The Neumann gap of a polyomino of 19 squares

· · · · A · · ·
· · · B C D · ·
· · · E · · · F
· · · G H I J K
L M N O · P Q ·
· R · S · · · ·

With ∂ψ/∂n = 0 on the boundary of these 19 unit squares, the continuum −∇² has λ₁ = 0. Bound λ₂. Where is its eigenfunction steepest?

Bounds are rounded outwards (lower ones down, upper ones up). Widths come from the printed bounds.

Let m be the mean of ψ on a square. Over adjacent pairs, Σ(m − m′)² ≤ ∫|∇ψ|², and the variance within the squares is at most ∫|∇ψ|²/π². Adding the variances between and within them gives 1/λ₂ ≤ 1/a + 1/π², where a is the gap of the squares' graph Laplacian.

Dropping PQ leaves a tree. Join every pair of squares by its path. By Cauchy–Schwarz, 19/a is at most the largest total length of the paths through one link.

link | smaller side | sizes | each side's summed distances to it | total length
GH | FHIJKPQ | 7, 12 | 15, 30 | 7×12 + 12×15 + 7×30 = 474
HI | FIJKPQ | 6, 13 | 9, 42 | 6×13 + 13×9 + 6×42 = 447
GO | LMNORS | 6, 13 | 10, 36 | 6×13 + 13×10 + 6×36 = 424
EG | ABCDE | 5, 14 | 9, 38 | 5×14 + 14×9 + 5×38 = 386
IJ | FJKQ | 4, 15 | 4, 56 | 4×15 + 15×4 + 4×56 = 344
BE | ABCD | 4, 15 | 5, 52 | 4×15 + 15×5 + 4×52 = 343
NO | LMNR | 4, 15 | 5, 50 | 4×15 + 15×5 + 4×50 = 335
BC | ACD | 3, 16 | 2, 67 | 3×16 + 16×2 + 3×67 = 281
MN | LMR | 3, 16 | 2, 65 | 3×16 + 16×2 + 3×65 = 275
JK | FK | 2, 17 | 1, 72 | 2×17 + 17×1 + 2×72 = 195
FK | F | 1, 18 | 0, 89 | 18 + 89 = 107
AC | A | 1, 18 | 0, 84 | 18 + 84 = 102
CD | D | 1, 18 | 0, 84 | 18 + 84 = 102
LM | L | 1, 18 | 0, 82 | 18 + 82 = 100
MR | R | 1, 18 | 0, 82 | 18 + 82 = 100
JQ | Q | 1, 18 | 0, 74 | 18 + 74 = 92
IP | P | 1, 18 | 0, 63 | 18 + 63 = 81
OS | S | 1, 18 | 0, 58 | 18 + 58 = 76

So a ≥ 19/474 and λ₂ ≥ 0.0399. The full Laplacian has the diagonal (1, 2, 3, 1, 2, 1, 3, 2, 3, 3, 2, 1, 3, 2, 3, 2, 2, 1, 1). With 0.0703 taken off it, the pivots are 0.930, 1.93, 1.34, 0.181, 0.380, 0.930, 0.295, −1.45, 3.62, 2.65, 0.477, 0.930, 1.85, 1.39, 4.92, 1.48, 0.157, 0.102, 0.00016. Only H's is negative, so a > 0.0703 and λ₂ ≥ 0.0698. From above, try a bilinear ψ with these corner values:

  ·   ·   ·   · −12 −11   ·   ·   ·
  ·   ·   ·  −9 −11 −11 −12   ·   ·
  ·   ·   ·  −7  −9 −12 −12  24  24
  ·   ·   ·  −5  −2   9  17  22  23
−15 −14 −12  −7  −2  11  17  20  23
−15 −14 −12  −8  −7  16  17  19   ·
  · −14 −14  −8  −8   ·   ·   ·   ·

Summed from A to S, ∫|∇ψ|² = (4 + 48 + 24 + 4 + 148 + 16 + 106 + 874 + 304 + 106 + 34 + 6 + 24 + 124 + 124 + 136 + 40 + 16 + 4)/6 = 357, ∫ψ² = (4558 + 2940 + 4170 + 4972 + 1258 + 19468 + 628 + 1012 + 6712 + 13048 + 17440 + 7572 + 6096 + 3484 + 1354 + 8434 + 12010 + 6568 + 2164)/36 = 10324/3 and ∫ψ = −7/4. Without its mean, ψ gives λ₂ ≤ 0.104. On triangles of diameter h, Crouzeix–Raviart elements with Liu's correction, and conforming linear ones, give these lower and upper bounds:

h | edges | lower | upper | width/upper | time
1 | 133 | 0.079 | 0.105 | 25% | 10 ms
1/2 | 494 | 0.0857 | 0.0957 | 10% | 20 ms
1/4 | 1900 | 0.0884 | 0.0925 | 4.4% | 40 ms
1/8 | 7448 | 0.0896 | 0.0912 | 1.8% | 0.3 s (also bounding λ₃ to λ₆)

As the last mesh also gives λ₃ ≥ 0.106, the level is simple. An accurate trial state spends these percentages of its kinetic energy in each square, uncertified:

 ·  ·  ·  · <1  ·  ·  ·
 ·  ·  ·  2  2 <1  ·  ·
 ·  ·  ·  7  ·  ·  ·  1
 ·  ·  · 10 35 16  6  2
<1  2  6  6  ·  4  1  ·
 · <1  · <1  ·  ·  ·  ·

G, H and I take 61% of it, on 16% of the area.